Band minimum with Rashba spin–orbit coupling, in a rectangular lattice with plane group p2mg

A spin-½ particle in the infinite plane has H = p² + p₁σy − p₂σx + V, where p₁ and p₂ are the components of −i∇ along ∇x and across it (on the side of ∇y), and

V = 0.2 C₁ + 0.2 C₂ − 0.2 C₃
C₁ = cos y
C₂ = sin x sin y
C₃ = cos 2y

The coordinates are the phases bᵢ·r of the cell's reciprocal basis, so ∇² = ∂x² + 0.75∂y², with energies in units of ħ²b₁²/2m. Reciprocal vectors G = (h, j) have integer entries, and |G|² = h² + 0.75j². Bound its least energy E₁ over all Bloch vectors.

Bounds are rounded outwards (lower ones down, upper ones up), and squared distances are rounded up. Percentages come from the printed numbers.

Term by term V ≥ −(0.2×1 + 0.2×1 + 0.2×1) = −0.6, and subdividing the cell proves V ≥ v = −0.421. First bound E₀, the least energy of p² + V, whose eigenfunction is positive and so fully symmetric.

function | t = p² | mean square
f₁ = 1 | 0 | 1
f₂ = cos y | 0.75 | 1/2
f₃ = sin x sin y | 1.75 | 1/4
f₄ = cos 2y | 3 | 1/2
f₅ = sin x sin 2y | 4 | 1/4
f₆ = cos 3y | 6.75 | 1/2

C₁f₁ = f₂
C₂f₁ = f₃
C₃f₁ = f₄
Vf₁ = 0.2 f₂ + 0.2 f₃ − 0.2 f₄
C₁f₂ = (1/2) f₁ + (1/2) f₄
C₂f₂ = (1/2) f₅
C₃f₂ = (1/2) f₂ + (1/2) f₆
Vf₂ = 0.1 f₁ − 0.1 f₂ + 0.1 f₄ + 0.1 f₅ − 0.1 f₆

Orthogonal to f₁ and f₂, p² + V ≥ t + v ≥ 1.75 − 0.421 = 1.329. So E = −0.047 is a lower bound if the Schur complement of p² + V − E on f₁ and f₂ is nonnegative. Each other function lowers that by at most the product of its couplings over t + v − E, which leaves [[a, b], [b, c]], with
a = 0.047 − 0.01/1.376 − 0.02/2.626 ≥ 0.0321
c = 0.3485 − 0.005/2.626 − 0.0025/3.626 − 0.005/6.376 ≥ 0.3451
|b| = |0.1 + 0.01/2.626| ≤ 0.1039
As a > 0 and ac ≥ b², E₀ ≥ −0.047. From above, f₁ + u f₂ has energy (0.2 u + 0.325 u²)/(1 + 0.5 u²), and u = −0.29 gives E₀ ≤ −0.029. More functions give −0.0427 ≤ E₀ ≤ −0.0426.

Without V the least energy is min [p² − |p|] = −0.25, so E₁ ≥ −0.671. Multiplying the minimizing spinor plane wave by that eigenfunction gives E₁ ≤ E₀ − 0.25 ≤ −0.292. Completing squares, H = (p₁ + 0.5σy)² + (p₂ − 0.5σx)² − 0.5 + V. A gauge field, even a matrix one, can't bring the kinetic energy below that of the spinor's modulus, so this diamagnetic inequality gives E₁ ≥ E₀ − 0.5 ≥ −0.543. Or give a share s of p² to the spin terms and the rest to V, and add the two parts' least energies. These rows include the best of s = 0.1, 0.2, …, 0.9:

s | spin part ≥ | lattice part ≥ | E₁ ≥
0.6 | −0.417 | −0.106 | −0.523
0.8 | −0.313 | −0.172 | −0.485

V's symmetries, with the spin turned to match, and time reversal leave 1/4 of the zone, a quadrilateral with corners Γ = (0, 0), Y = (0, 1/2), X = (1/2, 0) and S = (1/2, 1/2). Keep 82 spinor waves, and use H ≥ p² − |p| − 0.421 on the rest, with |p| ≥ |G| − max |k|, in a Schur complement at energy 0.5, to get a lower matrix. Cut the domain into cells, and let μ be the lower matrix's least eigenvalue at k, which is at most the lowest band there. For any point c, μ − |k − c|² is concave in k, so its least value at the corners bounds the whole cell. With rounded entries, eight triangles give E₁ ≥ −0.362:

corners | μ there | c | squared distance to c | least difference
Γ, Y, (1/4, 1/4) | −0.211, −0.292, −0.327 | (0.17, 0.34) | 0.116, 0.049, 0.013 | −0.341
Γ, X, (1/4, 1/4) | −0.211, −0.333, −0.327 | (0.37, 0.11) | 0.146, 0.026, 0.030 | −0.359
(1/4, 1/4), Y, (1/4, 1/2) | −0.327, −0.292, −0.347 | (0.24, 0.43) | 0.025, 0.062, 0.004 | −0.354
(1/4, 1/4), (1/4, 1/2), (3/8, 3/8) | −0.327, −0.347, −0.352 | (0.32, 0.43) | 0.030, 0.009, 0.006 | −0.358
(1/4, 1/4), X, (1/2, 1/4) | −0.327, −0.333, −0.338 | (0.4, 0.14) | 0.032, 0.025, 0.020 | −0.359
(1/4, 1/4), (1/2, 1/4), (3/8, 3/8) | −0.327, −0.338, −0.352 | (0.4, 0.33) | 0.028, 0.015, 0.003 | −0.355
(3/8, 3/8), (1/4, 1/2), S | −0.352, −0.347, −0.343 | (0.37, 0.48) | 0.009, 0.015, 0.018 | −0.362
(3/8, 3/8), (1/2, 1/4), S | −0.352, −0.338, −0.343 | (0.44, 0.39) | 0.005, 0.019, 0.013 | −0.357

Ritz's value at (3/8, 1/2), found by the bisection below, gives E₁ ≤ −0.35519. The slack is the distance to the best upper bound, as a share of E₀ − E₁ ≈ 0.313. Now bisect the worst cell repeatedly, each half keeping its parent's bound if that is better. Here the corner values and distances aren't rounded.

method | E₁ ≥ | slack | time
diamagnetic | −0.543 | 60% | –
sharing, s = 0.8 | −0.485 | 41% | –
two triangles | −0.402 | 15% | 9 ms
eight triangles | −0.3608 | 1.8% | 48 ms
30 triangles | −0.35537 | 0.058% | 0.2 s

So −0.35537 ≤ E₁ ≤ −0.35519. At Γ the band is at least −0.211, so the minimum isn't there. The spin terms gain between 1.24 and 1.26 times what they do without V. At other couplings:

spin–orbit terms times | E₀ − E₁ | without V | a near-best k
0.5 | [0.072, 0.073] | 0.063 | (0.25, 0)
1 | [0.312, 0.313] | 0.250 | (0.38, 0.50)
1.5 | [0.661, 0.662] | 0.563 | (0.38, 0.50)